16 s and d bosons between the U(5), O(6) and SU(3) limits: the lowest L = 2 level

In the interacting boson model of a nucleus, 16 bosons occupy one s and five d states. With n_d the number of d bosons, d̃_m = (−1)^m d_(−m) and T_k = [d† × d̃] coupled to rank k,
H = 80 n_d − Q·Q + 5 T₃·T₃, Q = d†s + s†d̃ − 0.4 (√7/2) T₂,
in units of the quadrupole strength. Bound E, the lowest energy with angular momentum L = 2.

After allowing for any numerical error, bounds are rounded outwards (lower ones down, upper ones up), and gaps come from the printed numbers. In the pair matrices, diagonal elements are rounded down, and the others away from zero.

Q = 0.6 Q′ + 0.4 Q″ mixes generators of O(6) and SU(3), so Q·Q = 0.6 Q′·Q′ + 0.4 Q″·Q″ − 0.42 T₂·T₂. In the labels σ of O(6) and τ of O(5), Q′·Q′ = σ(σ + 4) − τ(τ + 3), while Q″·Q″ = C/2 − 3L(L + 1)/8 with the SU(3) Casimir C = λ² + μ² + λμ + 3λ + 3μ, and T₂·T₂ = [4n_d(n_d + 5) − 4τ(τ + 3) + L(L + 1)]/14. Also T₃·T₃ = τ(τ + 3)/2 − L(L + 1)/10. So at L = 2, H = f − 0.6 σ(σ + 4) − 0.2 C, with f = 80.6 n_d + 0.12 n_d² + 2.98 τ(τ + 3) − 1.92, and E is at least the sum of the parts' minima. This L allows τ = 1, 2, 4, 5, 7, … with n_d = τ, τ + 2, …, and f is least at n_d = 1, τ = 1. With σ ≤ 16 and C ≤ 32·35 (at λ = 32, μ = 0), E ≥ 90.72 − 192 − 224 ≥ −325.28. The first two parts both conserve τ, and together are tridiagonal in n_d, since σ(σ + 4) = 16·20 − P†P with P = d̃·d̃ − s². At τ = 1 the diagonal is (24.72, 162.88, 311.6, 470.88, 640.72, 821.12, 1012.08, 1213.6) and the off-diagonal −0.6·(√2940, √5616, √7260, √7488, √6300, √4080, √1596), with no eigenvalue below 17.09. Next, τ = 2 has none below 98.60, τ = 4 none below 285.11 and τ = 5 none below 389.91, nor do the remaining τ. So E ≥ 17.09 − 224 ≥ −206.91.

H is also a sum over 120 pairs, once one-body terms are shared among 15 partners. On the pair states (s², d²) of spin 0, (sd, d²) of spin 2 and d² of spin 4, the pair Hamiltonian, rounded so that its lowest eigenvalues can only fall, is [−0.6667, −4.4722; −4.4722, −3.1307], [3.3813, 1.4967; 1.4967, 19.5493] and 12.2693, with lowest eigenvalues ≥ −6.5375, 3.2439 and 12.2693. So E ≥ 120·(−6.5375) ≥ −784.50. Fixing ⟨L·L⟩ = 6 gives −213.92. That optimum is no state, since its unrounded moments give ⟨|d†s − s†d̃|²⟩ ≈ −175 and ⟨T₃·T₃⟩ ≈ −15.

Squares of one-body operators can't be negative, so they can be subtracted from H first, as can any multiple of L·L − 6, which vanishes in this sector. The best choice, rounded, is O₁†·O₁ + 1.438 (L·L − 6), with O₁ = −0.49 d†s + 1.76 s†d̃ + 0.21 (√7/2) T₂. The pair matrices become [−0.7549, −0.6154; −0.6154, 12.4691], [−0.7514, 0.9978; 0.9978, 26.7086] and −0.7806, with lowest eigenvalues ≥ −0.7835, −0.7877 and −0.7806. So E ≥ 120·(−0.7877) ≥ −94.53. Unrounded, the bound is −94.04. Reoptimized, it falls to −128.71 without the squares of rank 2, while any other one kind can be left out to these digits.

The lowest L = 2 states of the three symmetry limits, and diagonalization (885 states), give upper bounds. The relaxations' moments are uncertified.
source | bound on E | ⟨n_d⟩ | ⟨n_d²⟩ | ⟨Q·Q⟩ | ⟨T₃·T₃⟩
U(5) vibrator | ≤ −19.27 | 1.00 | 1.00 | 106.28 | 1.40
O(6) γ-soft rotor | ≤ 257.99 | 7.18 | 55.82 | 323.14 | 1.40
SU(3) rotor | ≤ 513.94 | 10.35 | 110.98 | 366.78 | 10.47
diagonalization | ≤ −44.99 | 1.43 | 2.88 | 166.96 | 1.46
with squares (30 ms) | ≥ −94.04 | 0.53 | 2.47 | 137.62 | 0.23
pairs and L·L (20 ms) | ≥ −213.92 | 2.32 | 37.06 | 322.64 | −15.31
So −94.04 ≤ E ≤ −44.99, with the lower bound from the unrounded squares, which aren't printed. Relative to the quadrupole energy 166.96, the gaps are 168% for the separate Casimirs, 97% for the tridiagonal bound, 101% for pairs with ⟨L·L⟩ fixed and 29% with squares. Those last two fix only the mean of L·L, and mixing 1/176 of the true L = 32 level into the L = 0 one meets that at the energy (1/176)·1472.32 + (175/176)·(−101.83) ≈ −92.89, which no positivity condition could exclude.

Two lower bounds and the upper bound, for even L up to 8:
L | tridiagonal | with squares | E ≤
0 | −278.51 | −102.45 | −101.83
2 | −206.91 | −94.04 | −44.99
4 | −129.88 | −73.87 | 18.28
6 | −47.54 | −42.11 | 87.84
8 | 39.99 | 1.23 | 163.40
E(2) − E(0) lies between 7.79 and 57.46, and the ratio [E(4) − E(0)]/[E(2) − E(0)] between 0.49 and 15.42.